The first gap of a non-separable two-dimensional optical lattice, without searching the zone

An atom in the infinite continuum has H = −(∂x² + 2∂y²) + V, of period 2π in each coordinate, with

V = −1.5 C₁ − C₂ + 0.5 C₃ − 0.6 C₄ + 0.3 C₅
C₁ = cos x
C₂ = cos y
C₃ = cos x cos y
C₄ = cos 2x cos 2y
C₅ = cos x cos 3y

All quantities are dimensionless, and Eₙ(k) is the nth Bloch level. Bound Δ = min E₂(k) − max E₁(k).

Bounds are rounded outwards (lower ones down, upper ones up). Percentages and bounds on Δ come from the printed numbers.

First compare with separable potentials. For factors in [−1, 1], a product falls short of 1 by at most the sum of their shortfalls, and is at most the mean of their squares. Both bounds are exact at the origin:

−1 + cos x + cos y ≤ C₃ ≤ 1/2 + (1/4) cos 2x + (1/4) cos 2y
−1 + cos 2x + cos 2y ≤ C₄ ≤ 1/2 + (1/4) cos 4x + (1/4) cos 4y
−1 + cos x + cos 3y ≤ C₅ ≤ 1/2 + (1/4) cos 2x + (1/4) cos 6y
V ≥ V₋ = −1.1 − 0.7 cos x − 0.15 cos 4x − 0.5 cos y + 0.3 cos 3y − 0.15 cos 4y
V ≤ V₊ = 1 − 1.5 cos x − 0.4 cos 2x − cos y − 0.475 cos 2y + 0.075 cos 6y

Their bands are sums of one-dimensional bands, whose edges are periodic or antiperiodic levels. Leaving out the constants:

axis | V₋: band 1 starts above | V₋: band 2 starts above | V₊: band 1 ends below
x | −0.209 | 0.527 | −0.821
y | −0.064 | 0.728 | −0.125

So E₁ ≤ 1 − 0.821 − 0.125 = 0.054 and, exciting along x, E₂ ≥ −1.1 + 0.527 − 0.064 = −0.637. These bounds overlap, so they don't decide whether there is a gap.

Next put walls at x, y = ±π. Every Bloch state is allowed by free (Neumann) walls, and every state within hard (Dirichlet) walls obeys any Bloch condition. So at all k, E₂ is at least the second free level N₂, and E₁ at most the first hard level D₁. The box's states separate by parity. Term by term V ≥ −(1.5×1 + 1×1 + 0.5×1 + 0.6×1 + 0.3×1) = −3.9, and subdividing the cell proves V ≥ v = −2.31.

The factor cosⁿ(x/2) vanishes on the walls, and has ⟨−∂x²⟩ = n²/(8n − 4) and ⟨cos hx⟩ = n!²/[(n − h)!(n + h)!]. The product with n = 2 and 1 has kinetic energy 1/3 + 1/2, and ⟨C₁⟩ = 2/3, ⟨C₂⟩ = 1/2, ⟨C₃⟩ = 1/3, ⟨C₄⟩ = 0 and ⟨C₅⟩ = 0. So D₁ ≤ −0.500.

N₂ is the least of the second all-even free level and the other parities' lowest ones. To see how one is bounded, take the lowest that is odd only in y.

function | kinetic energy t | mean square
f₁ = sin(y/2) | 0.5 | 1/2
f₂ = cos x sin(y/2) | 1.5 | 1/4
f₃ = cos 2x sin(y/2) | 4.5 | 1/4
f₄ = sin(3y/2) | 4.5 | 1/2
f₅ = cos x sin(3y/2) | 5.5 | 1/4
f₆ = cos 2x sin(3y/2) | 8.5 | 1/4
f₇ = sin(5y/2) | 12.5 | 1/2
f₈ = cos 3x sin(3y/2) | 13.5 | 1/4
f₉ = cos x sin(5y/2) | 13.5 | 1/4
f₁₀ = cos 2x sin(5y/2) | 16.5 | 1/4
f₁₁ = cos 3x sin(5y/2) | 21.5 | 1/4
f₁₂ = sin(7y/2) | 24.5 | 1/2
f₁₃ = cos x sin(7y/2) | 25.5 | 1/4
f₁₄ = cos 2x sin(7y/2) | 28.5 | 1/4

C₁f₁ = f₂
C₂f₁ = −(1/2) f₁ + (1/2) f₄
C₃f₁ = −(1/2) f₂ + (1/2) f₅
C₄f₁ = −(1/2) f₆ + (1/2) f₁₀
C₅f₁ = −(1/2) f₉ + (1/2) f₁₃
Vf₁ = 0.5 f₁ − 1.75 f₂ − 0.5 f₄ + 0.25 f₅ + 0.3 f₆ − 0.15 f₉ − 0.3 f₁₀ + 0.15 f₁₃
C₁f₂ = (1/2) f₁ + (1/2) f₃
C₂f₂ = −(1/2) f₂ + (1/2) f₅
C₃f₂ = −(1/4) f₁ − (1/4) f₃ + (1/4) f₄ + (1/4) f₆
C₄f₂ = −(1/4) f₅ − (1/4) f₈ + (1/4) f₉ + (1/4) f₁₁
C₅f₂ = −(1/4) f₇ − (1/4) f₁₀ + (1/4) f₁₂ + (1/4) f₁₄
Vf₂ = −0.875 f₁ + 0.5 f₂ − 0.875 f₃ + 0.125 f₄ − 0.35 f₅ + 0.125 f₆ − 0.075 f₇ + 0.15 f₈ − 0.15 f₉ − 0.075 f₁₀ − 0.15 f₁₁ + 0.075 f₁₂ + 0.075 f₁₄

Orthogonal to f₁ and f₂, H ≥ t + v ≥ 4.5 − 2.31 = 2.19. So E = −0.02 is a lower bound if the Schur complement of H − E on f₁ and f₂ is nonnegative. Each other function lowers that by at most the product of its couplings over t + v − E, which leaves 1/2 × [[a, b], [b, c]], with
a = 1.02 − 0.25/2.21 − 0.03125/3.21 − 0.045/6.21 − 0.01125/11.21 − 0.045/14.21 − 0.01125/23.21 ≥ 0.885
c = 1.01 − 0.3984375/2.21 − 0.06125/3.21 − 0.0078125/6.21 − 0.005625/10.21 − 0.0225/11.21 − 0.0028125/14.21 − 0.01125/19.21 − 0.005625/22.21 − 0.0028125/26.21 ≥ 0.805
|b| = |−0.875 + 0.0625/2.21 + 0.04375/3.21 − 0.01875/6.21 − 0.01125/11.21 − 0.01125/14.21| ≤ 0.838
As a > 0 and ac ≥ b², this level is at least −0.02. That is above the −0.637 from V₋.

In large bases of sines and cosines, Ritz's method and a Schur complement, with V ≥ −2.31 on the omitted functions, give:

walls | first function | its energy | lowest level | second level
free | 1 | 0 | [−0.826, −0.825] | [1.120, 1.121]
free | sin(y/2) | 1 | [0.08042, 0.08043] | –
free | sin(x/2) | 1 | [0.392, 0.393] | –
free | sin(x/2) sin(y/2) | 2.125 | [1.511, 1.512] | –
hard | cos(x/2) cos(y/2) | −0.375 | [−0.55811, −0.55810] | –

So N₂ ≥ 0.08042, from the sin(y/2) level, D₁ ≤ −0.55810, and Δ ≥ 0.63852. Conversely, E₂ ≤ 0.08043 at k = (0, 1/2) and E₁ ≥ −0.55811 at (1/2, 1/2), so Δ ≤ 0.63854. Reflected in the walls, a box's states are Bloch states, and here the walls lose nothing within the precision. Smaller bases, with at least one function for each level, fall short of that upper bound on Δ as follows.

kinetic energy up to | free functions | N₂ ≥ | D₁ ≤ | Δ ≥ | relative shortfall | time
1 | 5 | −1.46 | −0.37 | −1.09 | 271% | 14 ms
2.5 | 9 | −0.02 | −0.37 | 0.35 | 45% | 19 ms
5 | 16 | 0.074 | −0.546 | 0.620 | 2.9% | 10 ms
10 | 28 | 0.0796 | −0.5542 | 0.6338 | 0.74% | 11 ms
20 | 51 | 0.08034 | −0.55760 | 0.63794 | 0.094% | 11 ms
40 | 98 | 0.08042 | −0.55809 | 0.63851 | 0.0047% | 16 ms

Moving one pair of walls to 0 and 2π gives N₂ ≥ −0.809 and D₁ ≤ 0.568 for x; N₂ ≥ −0.579 and D₁ ≤ 0.09 for y. Each of these fails to separate the bands.